Handy–Bessis bounds for the well 0.1x⁶ − x³

A particle on the whole line has H = ½p² + V, with V = 0.1x⁶ − x³ and ħ = m = 1. Bound the lowest level, E₀.

Bounds, including derived ones, are rounded outwards (lower ones down, upper ones up). Widths come from the printed numbers.

The lowest state has no node, so μₜ = ∫xᵗψ dx are the moments of a positive measure. For a test function h, (H − E)h = R with
  R = −0.5h″ + (0.1x⁶ − x³ − E)h.
At E = E₀, ∫Rψ dx = 0. Taking h = xᵗ gives
  0.1μₜ₊₆ − μₜ₊₃ − Eμₜ − 0.5t(t − 1)μₜ₋₂ = 0
With μ₀ = 1, in terms of E, μ₁, μ₂, μ₃, μ₄ and μ₅,
  μ₆ = 10E + 10μ₃
  μ₇ = 10Eμ₁ + 10μ₄
  μ₈ = 10 + 10Eμ₂ + 10μ₅
  μ₉ = 100E + 30μ₁ + 100μ₃ + 10Eμ₃

Their Hankel matrix must be positive. For instance,
  μ₄μ₆ − μ₅² = 10Eμ₄ + 10μ₃μ₄ − μ₅² ≥ 0
  μ₆μ₈ − μ₇² = 100E + 100E²μ₂ + 100μ₃ + 100Eμ₅ − 100E²μ₁² − 200Eμ₁μ₄ + 100Eμ₂μ₃ + 100μ₃μ₅ − 100μ₄² ≥ 0
Where that fails, some h has R > 0, which the integral above forbids at E₀. At E = −1.5,
  h = x⁶ − 14x⁴ + 60x² − 40x + 44
  h″ = 30x⁴ − 168x² + 120
  R = 0.1x¹² − 1.4x¹⁰ − x⁹ + 6x⁸ + 10x⁷ + 5.9x⁶ − 60x⁵ + 4x⁴ − 44x³ + 174x² − 60x + 6
R is positive, with minimum 0.57 at x ≈ 0.186. As h > 0 too, the local energy E + R/h exceeds E, and E₀ > −1.5 (Barta).
At E = 0,
  h = x⁸ − 4x⁷ − 6x⁶ + 20x⁵ + 40x⁴ − 100x² − 200x − 6
  h″ = 56x⁶ − 168x⁵ − 180x⁴ + 400x³ + 480x² − 200
  R = 0.1x¹⁴ − 0.4x¹³ − 0.6x¹² + x¹¹ + 8x¹⁰ + 6x⁹ − 30x⁸ − 60x⁷ − 28.6x⁶ + 184x⁵ + 290x⁴ − 194x³ − 240x² + 100
R is positive, with minimum 2.6 at x ≈ 0.786. Here h changes sign at x ≈ −0.0305 and 2.48. Kept only where h < 0, so that hR < 0, the test function is a trial state of energy below E, so E₀ < 0.
The table has the best bounds found as more moments are used, each with an exactly checked h. Diagonalization guides the search for E. The interval's width is relative to the first excitation energy, E₁ − E₀ ≈ 1.59.

moments up to | matrix size | E₀ | width | seconds
x⁶ | 4 | ≥ −2.51 | — | 0.02
x⁸ | 5 | ≥ −2.51 | — | 0.03
x¹⁰ | 6 | ≥ −1.85 | — | 0.03
x¹² | 7 | [−1.30, 0.36] | 1.0 | 0.04
x¹⁴ | 8 | [−1.29, −0.31] | 0.62 | 0.04
x¹⁶ | 9 | [−1.09, −0.62] | 0.30 | 0.04
x²⁰ | 11 | [−0.91, −0.792] | 0.074 | 0.06
x²⁴ | 13 | [−0.847, −0.824] | 0.014 | 0.1
x²⁸ | 15 | [−0.8435, −0.8392] | 0.0027 | 0.1
x³² | 17 | [−0.84104, −0.84027] | 4.8×10⁻⁴ | 0.2
x⁴⁰ | 21 | [−0.840646, −0.840624] | 1.4×10⁻⁵ | 0.4

Any positive factor may multiply both the measure and the test function, which changes the recursion. With moments up to x²⁰, and factors scaled to the diagonalized state's size:

factor | E₀ | width
exp(−0.05x²) | [−0.890, −0.78] | 0.069
exp(−0.1x²) | [−0.878, −0.78] | 0.062
exp(−0.3x²) | [−0.862, −0.79] | 0.045
exp(−0.01x⁴) | [−0.871, −0.802] | 0.043
exp(−0.02x⁴) | [−0.854, −0.813] | 0.026
exp(−0.05x⁴) | [−0.8429, −0.8359] | 0.0044

With the factor exp(−0.05x⁴),
  R = −0.5h″ + 0.2x³h′ + (0.08x⁶ − x³ + 0.3x² − E)h
  0.08μₜ₊₆ − μₜ₊₃ + 0.1(2t + 3)μₜ₊₂ − Eμₜ − 0.5t(t − 1)μₜ₋₂ = 0
At E = −1.2,
  h = x⁶ − 5x⁵ + 16x³ + 10x² + 22
  h′ = 6x⁵ − 25x⁴ + 48x² + 20x
  h″ = 30x⁴ − 100x³ + 96x + 20
  R = 0.08x¹² − 0.4x¹¹ + 0.28x⁹ + 7.3x⁸ − 6.5x⁷ − 13.04x⁶ − 1.6x⁵ − 8x⁴ + 47.2x³ + 18.6x² − 48x + 16.4
R is positive, with minimum 1.4 at x ≈ 1.69. Also h > 0, so E₀ > −1.2.
At E = −0.5,
  h = x⁶ + 3x⁵ − 10x³ − 30x² − 50x − 10
  h′ = 6x⁵ + 15x⁴ − 30x² − 60x − 50
  h″ = 30x⁴ + 60x³ − 60x − 60
  R = 0.08x¹² + 0.24x¹¹ − 1.8x⁹ − 3.9x⁸ − 0.1x⁷ + 9.7x⁶ + 22.5x⁵ + 14x⁴ − 50x³ − 18x² + 5x + 25
R is positive, with minimum 2.7 at x ≈ 0.995. Here h changes sign at x ≈ −0.229 and 2.42, so E₀ < −0.5.

moments up to | E₀ with this factor | width | seconds
x⁶ | ≥ −2.15 | — | 0.01
x⁸ | [−1.49, 1.77] | 2.1 | 0.02
x¹⁰ | [−1.48, −0.34] | 0.72 | 0.02
x¹² | [−1.10, −0.59] | 0.32 | 0.04
x¹⁴ | [−0.881, −0.67] | 0.13 | 0.05
x¹⁶ | [−0.874, −0.808] | 0.042 | 0.06
x²⁰ | [−0.8429, −0.8359] | 0.0044 | 0.06
x²⁴ | [−0.8412, −0.84049] | 4.5×10⁻⁴ | 0.08
x²⁸ | [−0.840641, −0.840584] | 3.6×10⁻⁵ | 0.1
x³² | [−0.8406336, −0.8406290] | 2.9×10⁻⁶ | 0.2
x⁴⁰ | [−0.84063022, −0.84063019] | 1.9×10⁻⁸ | 0.4

Let E* be the lowest level for V = 0.1x⁶ − 0.5x³. With test functions exp(−0.05x⁴) h,
  R = −0.5h″ + 0.2x³h′ + (0.08x⁶ − 0.5x³ + 0.3x² − E)h
  0.08μₜ₊₆ − 0.5μₜ₊₃ + 0.1(2t + 3)μₜ₊₂ − Eμₜ − 0.5t(t − 1)μₜ₋₂ = 0
  μ₆ = 12.5E − 3.75μ₂ + 6.25μ₃
  μ₇ = 12.5Eμ₁ − 6.25μ₃ + 6.25μ₄
  μ₈ = 12.5 + 12.5Eμ₂ − 8.75μ₄ + 6.25μ₅
At E = −0.24,
  h = 1
  h′ = 0
  h″ = 0
  R = 0.08x⁶ − 0.5x³ + 0.3x² + 0.24
R is positive, with minimum 0.035 at x ≈ 1.29. Also h > 0, so E* > −0.24.
At E = 0.33,
  h = x⁴ + 10x³ + 20x² − 70x − 100
  h′ = 4x³ + 30x² + 40x − 70
  h″ = 12x² + 60x + 40
  R = 0.08x¹⁰ + 0.8x⁹ + 1.6x⁸ − 6.1x⁷ − 11.9x⁶ − x⁵ + 48.67x⁴ + 11.7x³ − 42.6x² − 6.9x + 13
R is positive, with minimum 1.0 at x ≈ 0.695. Here h changes sign at x ≈ −1.23 and 2.32, so E* < 0.33.
Moments up to x⁴⁰ put E* in [0.19071759, 0.19071760], and E* − E₀ in [1.03134778, 1.03134782].